Ternary alloy on the honeycomb lattice: how to share the energy among clusters

The infinite honeycomb lattice consists of the integer points (x, y) with x − y not divisible by 3, with metric R² = x² + xy + y². Each site holds an atom X, Y or Z. An X or Y has the energy −μ, and a pair of them has V, labelled by its symmetry class and species. Z has no energy.

class | R² | example | pairs per site
1 | 1 | (1,0) to (0,1) | 3/2
3 | 4 | (−1,0) to (1,0) | 3/2

Bound the ground-state energy per site, E₀, for (V₁_XX, V₁_YY, V₁_XY, V₃_XX, V₃_YY, V₃_XY, μ_X, μ_Y) = (10, 7, 4, 1, −1, 2, 3, 5), (10, −1, 7, 2, 5, 1, 2, 5) and (4, 1, −1, 1, −1, 1, 3, 1).

With θ and P the fractions of sites and of ordered pairs that hold those species, the energy per site is E = (3/2)V₁_XX P₁_XX + (3/2)V₁_YY P₁_YY + 3V₁_XY P₁_XY + (3/2)V₃_XX P₃_XX + (3/2)V₃_YY P₃_YY + 3V₃_XY P₃_XY − μ_X θ_X − μ_Y θ_Y. If a cluster's energy ε averages to E over its symmetry images, then E₀ ≥ min ε. Equal shares divide each coefficient by the number of such terms in the cluster. Optimized shares, from a linear program, move weight between terms that are congruent under the lattice's symmetries. Consistent marginals also allow differences of congruent products that are not in H, which average to zero too. Every bound is checked exactly on all states. The clusters need not be nested, and a site's letter also stands for its value.

sites | cluster | terms in θ_X, θ_Y, P₁_XX, P₁_YY, P₁_XY, P₃_XX, P₃_YY, P₃_XY | states up to symmetry
4 | a (0,−1), b (−1,0), c (1,0), d (0,1) | 4, 4, 2, 2, 4, 2, 2, 4 | 27
6 | a (1,0), b (2,0), c (0,1), d (2,1), e (0,2), f (1,2) | 6, 6, 6, 6, 12, 3, 3, 6 | 92
7 | a (1,−1), b (−1,0), c (1,0), d (2,0), e (−1,1), f (0,2), g (1,2) | 7, 7, 4, 4, 8, 4, 4, 8 | 1134

The 4-site cluster can be checked by hand. The table below lists its states up to symmetry, with their sums of the terms in θ_X, θ_Y, P₁_XX, P₁_YY, P₁_XY, P₃_XX, P₃_YY, P₃_XY, and their energies.
For (10, 7, 4, 1, −1, 2, 3, 5), equal shares for (θ_X, θ_Y, P₁_XX, P₁_YY, P₁_XY, P₃_XX, P₃_YY, P₃_XY) are (−3/4, −5/4, 15/2, 21/4, 3, 3/4, −3/4, 3/2), which gives ε₁ ≥ −13/4.
For (10, −1, 7, 2, 5, 1, 2, 5), equal shares are (−1/2, −5/4, 15/2, −3/4, 21/4, 3/2, 15/4, 3/4), which gives ε₂ ≥ −13/4.
For (4, 1, −1, 1, −1, 1, 3, 1), equal shares are (−3/4, −1/4, 3, 3/4, −3/4, 3/4, −3/4, 3/4), which gives ε₃ ≥ −7/2.

abcd | sums of its terms | 4ε₁ | 4ε₂ | 4ε₃
ZZZZ | 0, 0, 0, 0, 0, 0, 0, 0 | 0 | 0 | 0
ZZZX | 1, 0, 0, 0, 0, 0, 0, 0 | −3 | −2 | −3
ZZZY | 0, 1, 0, 0, 0, 0, 0, 0 | −5 | −5 | −1
ZZXX | 2, 0, 1, 0, 0, 0, 0, 0 | 24 | 26 | 6
ZZXY | 1, 1, 0, 0, 1, 0, 0, 0 | 4 | 14 | −7
ZZYY | 0, 2, 0, 1, 0, 0, 0, 0 | 11 | −13 | 1
ZXZX | 2, 0, 0, 0, 0, 0, 0, 0 | −6 | −4 | −6
ZXZY | 1, 1, 0, 0, 0, 0, 0, 0 | −8 | −7 | −4
ZXXZ | 2, 0, 0, 0, 0, 1, 0, 0 | −3 | 2 | −3
ZXXX | 3, 0, 1, 0, 0, 1, 0, 0 | 24 | 30 | 6
ZXXY | 2, 1, 0, 0, 1, 1, 0, 0 | 4 | 18 | −7
ZXYZ | 1, 1, 0, 0, 0, 0, 0, 1 | −2 | −4 | −1
ZXYX | 2, 1, 0, 0, 1, 0, 0, 1 | 7 | 15 | −7
ZXYY | 1, 2, 0, 1, 0, 0, 0, 1 | 14 | −12 | 1
ZYZY | 0, 2, 0, 0, 0, 0, 0, 0 | −10 | −10 | −2
ZYXX | 2, 1, 1, 0, 0, 0, 0, 1 | 25 | 24 | 8
ZYXY | 1, 2, 0, 0, 1, 0, 0, 1 | 5 | 12 | −5
ZYYZ | 0, 2, 0, 0, 0, 0, 1, 0 | −13 | 5 | −5
ZYYX | 1, 2, 0, 0, 1, 0, 1, 0 | −4 | 24 | −11
ZYYY | 0, 3, 0, 1, 0, 0, 1, 0 | 3 | −3 | −3
XXXX | 4, 0, 2, 0, 0, 2, 0, 0 | 54 | 64 | 18
XXXY | 3, 1, 1, 0, 1, 1, 0, 1 | 37 | 49 | 5
XXYY | 2, 2, 1, 1, 0, 0, 0, 2 | 47 | 19 | 13
XYXY | 2, 2, 0, 0, 2, 0, 0, 2 | 20 | 34 | −8
XYYX | 2, 2, 0, 0, 2, 1, 1, 0 | 8 | 49 | −14
XYYY | 1, 3, 0, 1, 1, 0, 1, 1 | 18 | 19 | −6
YYYY | 0, 4, 0, 2, 0, 0, 2, 0 | 16 | 4 | −4

For (10, 7, 4, 1, −1, 2, 3, 5), take species Y where x − y ≡ 2 mod 3; otherwise species Z (2-site cell). Its moments (θ_X, θ_Y, P₁_XX, P₁_YY, P₁_XY, P₃_XX, P₃_YY, P₃_XY) are (0, 1/2, 0, 0, 0, 0, 0, 0), so E₀ ≤ −5/2. The table gives a lowest state of each cluster under equal shares, and its lower bounds. Gaps, in brackets, are relative to the ordering energy (a uniformly random configuration’s energy minus this one’s), 13/6 + 5/2 = 14/3. An entry “same” repeats the bound to its left.

sites | lowest state | equal | optimized | marginals
4 | ZYYZ | −13/4 (16%) | same | same
6 | ZYYZZY | −5/2 | same | same
7 | YZZYYYZ | −101/28 (24%) | −13/4 (16%) | −5/2

So E₀ = −5/2. On 7 sites equal shares pick YZZYYYZ, which, averaged over the cluster's symmetries, gives ⟨aʸ⟩ = 1 but ⟨bʸ⟩ = 0 (aˣ is 1 if a holds X, and otherwise 0), although these are congruent. On 7 sites optimized shares still allow ZYYZZZY (1/2) and YZZYYYZ (1/2), which give ⟨cʸeʸ⟩ = 0 but ⟨eʸfʸ⟩ = 1/2.

For (10, −1, 7, 2, 5, 1, 2, 5), take species Y where x − y ≡ 1, 2 mod 6; otherwise species Z (4-site cell). Its moments are (0, 1/2, 0, 1/3, 0, 0, 0, 0), so E₀ ≤ −3. Gaps, in brackets, are relative to the ordering energy, 3 + 3 = 6.

sites | lowest state | equal | optimized | marginals
4 | ZZYY | −13/4 (4.2%) | same | same
6 | ZZZYYY | −3 | same | same
7 | ZYZZYYY | −101/28 (10%) | −13/4 (4.2%) | −3

So E₀ = −3. On 7 sites equal shares pick ZYZZYYY, which gives ⟨cʸ⟩ = 0 but ⟨bʸ⟩ = 1. On 7 sites optimized shares still allow ZYZZYYY (1/2) and YZYYZZZ (1/2), which give ⟨aʸcʸfʸ⟩ = 0 but ⟨bʸeʸfʸ⟩ = 1/2.

For (4, 1, −1, 1, −1, 1, 3, 1), take species X at (0,−1), (5,0), (0,1), (2,1), (1,3), (1,5); otherwise species Y, with periods (3,3), (−3,6) (18-site 3×3 cell). Its moments are (1/3, 2/3, 0, 1/3, 1/3, 2/9, 5/9, 1/9), so E₀ ≤ −7/3. Gaps, in brackets, are relative to the ordering energy, −1/2 + 7/3 = 11/6.

sites | lowest state | equal | optimized | marginals
4 | XYYX | −7/2 (64%) | same | same
6 | XYYYYX | −8/3 (18%) | same | same
7 | XYYXXXY | −51/14 (71%) | −7/2 (64%) | −8/3 (18%)

So −8/3 ≤ E₀ ≤ −7/3. On 7 sites equal shares pick XYYXXXY, which gives ⟨aʸcˣ⟩ = 0 but ⟨bʸeˣ⟩ = 1. On 7 sites optimized shares still allow XYYXXXY (1/2) and YXXYYYX (1/2), which give ⟨aˣbʸ⟩ = 1/2 but ⟨eʸfˣ⟩ = 0.

The linear programs for the two largest clusters took 0.04 s on 6 sites and 0.5 s on 7 sites.